Three-index conditions on a few orbitals: HNS⁺, (7e, 7o)

The model geometry is Cs, with these bond lengths in Å: N–S 1.47; N–H 1.04. Angle: H–N–S 137°. H is the Coulomb Hamiltonian of 7 electrons in the 7 natural orbitals of a ²A″ CASSCF/cc-pVDZ solution, with 8 inner orbitals (6 a′, 2 a″) kept full. This finite model is defined by its integrals in double precision, and its lower bounds say nothing about the continuum.

Orbitals (Cs labels; main atomic weights):
1 (a′): σ(N–S, N–H); N 2s 58%, S 3p 23%
2 (a′): σ(N–S, N–H); N 2p 60%, S 3p 19%
3 (a′): in-plane π(N–S); N 2p 52%, S 3p 39%
4 (a″): π*(N–S); N 2p 53%, S 3p 46%
5 (a′): in-plane π*(N–S); S 3p 55%, N 2p 37%
6 (a′): σ*(N–S); S 3p 44%, N 2p 26%
7 (a′): σ*(N–H); H 1s 59%, N 2s 17%

The determinant Φ with occupations |2221000⟩ and unpaired spins up lies at −452.1445 hartree. E is H's lowest doublet eigenvalue, in millihartree (mEh) from there, and −E will be called the correlation energy. On which orbitals must T1 and T2′ be imposed to mend the DQG lower bound?

Energy bounds are rounded outwards (lower ones down, upper ones up). The gaps and percentages that follow come from the printed numbers.

⟨H⟩ is linear in the one- and two-electron density matrices (the moments), so its minimum under conditions that every state obeys is a lower bound, here certified in interval arithmetic. The minimizing moments are called the optimum. With annihilators a, occupations n = a†a and their total N, ⟨B†B⟩ ≥ 0 for any linear combination B of monomials aa (D), a†a† (Q) or a†a (G). For aaa (T1) or a†aa (T2), the three-electron terms cancel in ⟨B†B + BB†⟩ ≥ 0. T2′ is ⟨B†B + CC†⟩ ≥ 0, where C is of type a†aa and B adds single annihilators to it. With S_z = S = 1/2, the sum rules are ⟨X(N↑ − 4)⟩ = ⟨X(N↓ − 3)⟩ = ⟨XS₊⟩ = 0 for X = 1 or a†a.

Full CI (364 ²A″ functions) gives a state Ψ with the leading weights |2221000⟩ 0.928, |2201200⟩ 0.042, |2111110⟩ 0.0076, |2211100⟩ 0.0024, |2021002⟩ 0.0023, |1121002⟩ 0.0020 and occupations 1.984, 1.976, 1.898, 1.000, 0.104, 0.021, 0.018. Ψ proves E ≤ −97.742 and is numerically exact, so a lower bound's gap to that is its own slack. DQG gives E ≥ −108.15 in 1.1 s, a gap of 10.408 mEh, or 11% of the correlation energy.

Restricted to k orbitals, T1 and T2′ are matrices with one row for each operator, or C(2k,3) + 2k C(2k,2) + 2k rows. The DQG optimum, with (uncertified) occupations 1.980, 1.973, 1.886, 0.999, 0.115, 0.024, 0.022, violates them by over 10⁻⁵ on 8 of the 21 pairs, 35 of the 35 triples and 35 of the 35 quadruples of orbitals. An eigenvalue is the least value of a condition's mean square over B with coefficients of norm 1. Each line below adds the conditions on one of the most violated sets to DQG, or on all sets of a size at once, as separate matrices.
orbitals | rows | lowest eigenvalue | E ≥ | DQG gap closed
{4,7} | 32 | −0.00093 | −108.14 | 0.1%
{4,6} | 32 | −0.00068 | −108.14 | 0.1%
{1,6,7} | 116 | −0.0026 | −107.90 | 2.4%
{1,3,5} | 116 | −0.0021 | −108.05 | 1.0%
{3,6,7} | 116 | −0.0020 | −108.12 | 0.3%
{1,3,5,7} | 288 | −0.0046 | −107.43 | 6.9%
{1,2,6,7} | 288 | −0.0044 | −106.26 | 18%
{2,3,5,6} | 288 | −0.0041 | −107.58 | 5.5%
{1,2,5,7} | 288 | −0.0040 | −106.86 | 12%
all pairs | 672 | – | −108.13 | 0.2%
all triples | 4060 | – | −107.20 | 9.1%

Now grow the best of those quadruples, 1, 2 [σ(N–S, N–H)], 6 [σ*(N–S)] and 7 [σ*(N–H)], by adding each time the orbital that exposes the lowest eigenvalue. The DQG optimum violates T1 on the set. For B = a₇↓a₆↓a₂↓ (braces are anticommutators), {B†, B} = n₂↓n₆↓n₇↓ + (1−n₂↓)(1−n₆↓)(1−n₇↓) = 1 − n₂↓ − n₆↓ − n₇↓ + n₂↓n₆↓ + n₂↓n₇↓ + n₆↓n₇↓ has the mean 0.0010 in Ψ, but −0.0015 in that optimum.
The DQG optimum violates T2′ on the set. Take B₁ = a†₁↑a₆↓a₂↓ and B₂ = a†₂↑a₆↓a₂↓.
rounded mean of | Ψ | DQG
{B₁†, B₁} = (1−n₁↑)n₂↓n₆↓ + n₁↑(1−n₂↓)(1−n₆↓) = n₁↑ − n₁↑n₂↓ − n₁↑n₆↓ + n₂↓n₆↓ | 0.0048 | 0.0034
{B₂†, B₂} = (1−n₂↑)n₂↓n₆↓ + n₂↑(1−n₂↓)(1−n₆↓) | 0.0027 | 0.0004
{B₁†, B₂} = −[n₂↓n₆↓ − (1−n₂↓)(1−n₆↓)]a†₂↑a₁↑ = (1 − n₂↓ − n₆↓)a†₂↑a₁↑ | 0.0027 | 0.0030
In the last column the cross term's size exceeds the Cauchy–Schwarz limit √(0.0034×0.0004) = 0.0012. For B = B₁ − B₂, ⟨B†B + BB†⟩ = 0.0034 + 0.0004 − 2×0.0030 = −0.0022, against 0.0021 in Ψ. With 288 rows on {1,2,6,7} (1.4 s), E ≥ −106.26: 18% of the DQG gap is closed.

Adding orbital 3, 4 or 5 would expose an eigenvalue of −0.0043, −0.0016 or −0.0045, so 5 [in-plane π*(N–S)] is next. The previous optimum violates T1 on the enlarged set. Take B₁ = a₆↑a₅↓a₁↑, B₂ = a₆↑a₅↑a₁↓ and B₃ = a₇↓a₆↑a₂↑.
rounded mean of | Ψ | optimum
{B₁†, B₁} = n₁↑n₅↓n₆↑ + (1−n₁↑)(1−n₅↓)(1−n₆↑) = 1 − n₁↑ − n₅↓ − n₆↑ + n₁↑n₅↓ + n₁↑n₆↑ + n₅↓n₆↑ | 0.0067 | 0.0068
{B₂†, B₂} = n₁↓n₅↑n₆↑ + (1−n₁↓)(1−n₅↑)(1−n₆↑) | 0.0058 | 0.0029
{B₃†, B₃} = n₂↑n₆↑n₇↓ + (1−n₂↑)(1−n₆↑)(1−n₇↓) | 0.0013 | 0.0004
{B₁†, B₂} = [n₆↑ + (1−n₆↑)]a†₁↑a†₅↓a₅↑a₁↓ = a†₁↑a†₅↓a₅↑a₁↓ | 0.0005 | 0.0012
{B₁†, B₃} = −[n₆↑ + (1−n₆↑)]a†₁↑a†₅↓a₇↓a₂↑ = −a†₁↑a†₅↓a₇↓a₂↑ | −0.0013 | −0.0021
{B₂†, B₃} = −[n₆↑ + (1−n₆↑)]a†₁↓a†₅↑a₇↓a₂↑ = −a†₁↓a†₅↑a₇↓a₂↑ | 0.0005 | 0.0012
For B = B₁ − B₂ + 2B₃, the last column gives ⟨B†B + BB†⟩ = 0.0068 + 0.0029 + 4×0.0004 − 2×0.0012 − 4×0.0021 − 4×0.0012 = −0.0043, against 0.0095 in Ψ.
The previous optimum violates T2′ on the enlarged set. Take B₁ = a†₅↓a₆↑a₁↑ and B₂ = a†₅↓a₆↑a₂↑.
rounded mean of | Ψ | optimum
{B₁†, B₁} = n₁↑(1−n₅↓)n₆↑ + (1−n₁↑)n₅↓(1−n₆↑) = n₅↓ − n₁↑n₅↓ + n₁↑n₆↑ − n₅↓n₆↑ | 0.0058 | 0.0056
{B₂†, B₂} = n₂↑(1−n₅↓)n₆↑ + (1−n₂↑)n₅↓(1−n₆↑) | 0.0029 | 0.0013
{B₁†, B₂} = [(1−n₅↓)n₆↑ − n₅↓(1−n₆↑)]a†₁↑a₂↑ = −(n₅↓ − n₆↑)a†₁↑a₂↑ | −0.0027 | −0.0037
In the last column the cross term's size exceeds the Cauchy–Schwarz limit √(0.0056×0.0013) = 0.0027. For B = B₁ + 2B₂, ⟨B†B + BB†⟩ = 0.0056 + 4×0.0013 − 4×0.0037 = −0.0040, against 0.0066 in Ψ. With 580 rows on {1,2,5,6,7} (3.6 s), E ≥ −103.50: 45% of the DQG gap is closed.

Adding orbital 3 or 4 would expose an eigenvalue of −0.0064 or −0.0022, so 3 [in-plane π(N–S)] is next. The previous optimum violates T1 on the enlarged set. Take B₁ = a₅↓a₁↓a₁↑ and B₂ = a₅↓a₃↓a₃↑.
rounded mean of | Ψ | optimum
{B₁†, B₁} = n₁↑n₁↓n₅↓ + (1−n₁↑)(1−n₁↓)(1−n₅↓) = 1 − n₁↑ − n₁↓ − n₅↓ + n₁↑n₁↓ + n₁↑n₅↓ + n₁↓n₅↓ | 0.04970 | 0.05162
{B₂†, B₂} = n₃↑n₃↓n₅↓ + (1−n₃↑)(1−n₃↓)(1−n₅↓) | 0.00131 | 0.00031
{B₁†, B₂} = [n₅↓ + (1−n₅↓)]a†₁↑a†₁↓a₃↓a₃↑ = a†₁↑a†₁↓a₃↓a₃↑ | 0.00413 | 0.00599
In the last column the cross term's size exceeds the Cauchy–Schwarz limit √(0.05162×0.00031) = 0.00400. For B = B₁ − 6B₂, ⟨B†B + BB†⟩ = 0.05162 + 36×0.00031 − 12×0.00599 = −0.00910, against 0.04730 in Ψ.
The previous optimum violates T2′ on the enlarged set. Take B₁ = a†₂↓a₆↑a₃↑, B₂ = a†₃↓a₆↑a₁↑, B₃ = a†₃↓a₆↑a₂↑ and B₄ = a†₆↓a₆↑a₅↑.
rounded mean of | Ψ | optimum
{B₁†, B₁} = (1−n₂↓)n₃↑n₆↑ + n₂↓(1−n₃↑)(1−n₆↑) = n₂↓ − n₂↓n₃↑ − n₂↓n₆↑ + n₃↑n₆↑ | 0.04736 | 0.04884
{B₂†, B₂} = n₁↑(1−n₃↓)n₆↑ + (1−n₁↑)n₃↓(1−n₆↑) | 0.00650 | 0.00547
{B₃†, B₃} = n₂↑(1−n₃↓)n₆↑ + (1−n₂↑)n₃↓(1−n₆↑) | 0.00546 | 0.00510
{B₄†, B₄} = n₅↑n₆↑(1−n₆↓) + (1−n₅↑)(1−n₆↑)n₆↓ | 0.00397 | 0.00444
{B₁†, B₂} = −[n₆↑ + (1−n₆↑)]a†₃↑a†₃↓a₂↓a₁↑ = −a†₃↑a†₃↓a₂↓a₁↑ | 0.00060 | 0.00103
{B₁†, B₃} = −[n₆↑ + (1−n₆↑)]a†₃↑a†₃↓a₂↓a₂↑ = −a†₃↑a†₃↓a₂↓a₂↑ | −0.00344 | −0.00342
{B₁†, B₄} = [n₆↑ + (1−n₆↑)]a†₃↑a†₆↓a₅↑a₂↓ = a†₃↑a†₆↓a₅↑a₂↓ | −0.00946 | −0.01087
{B₂†, B₃} = [(1−n₃↓)n₆↑ − n₃↓(1−n₆↑)]a†₁↑a₂↑ = −(n₃↓ − n₆↑)a†₁↑a₂↑ | −0.00457 | −0.00422
{B₂†, B₄} = [n₆↑ + (1−n₆↑)]a†₁↑a†₆↓a₅↑a₃↓ = a†₁↑a†₆↓a₅↑a₃↓ | 0.00032 | 0.00079
{B₃†, B₄} = [n₆↑ + (1−n₆↑)]a†₂↑a†₆↓a₅↑a₃↓ = a†₂↑a†₆↓a₅↑a₃↓ | 0.00091 | 0.00213
For B = B₁ − 5B₂ − 5B₃ + 5B₄, the last column gives ⟨B†B + BB†⟩ = 0.04884 + 25×0.00547 + 25×0.00510 + 25×0.00444 − 10×0.00103 + 10×0.00342 − 10×0.01087 − 50×0.00422 − 50×0.00079 − 50×0.00213 = −0.01771, against 0.08941 in Ψ. With 1,024 rows on {1,2,3,5,6,7} (11 s), E ≥ −98.550: 92% of the DQG gap is closed.

Orbital 4 [π*(N–S)] comes last. With 1,652 rows on {1,2,3,4,5,6,7} (18 s), E ≥ −98.013: 97% of the DQG gap is closed, and 0.271 mEh (0.28% of the correlation energy) is left.

So 6 of the 7 orbitals, with 62% of the rows, bring 95% of what all 7 gain.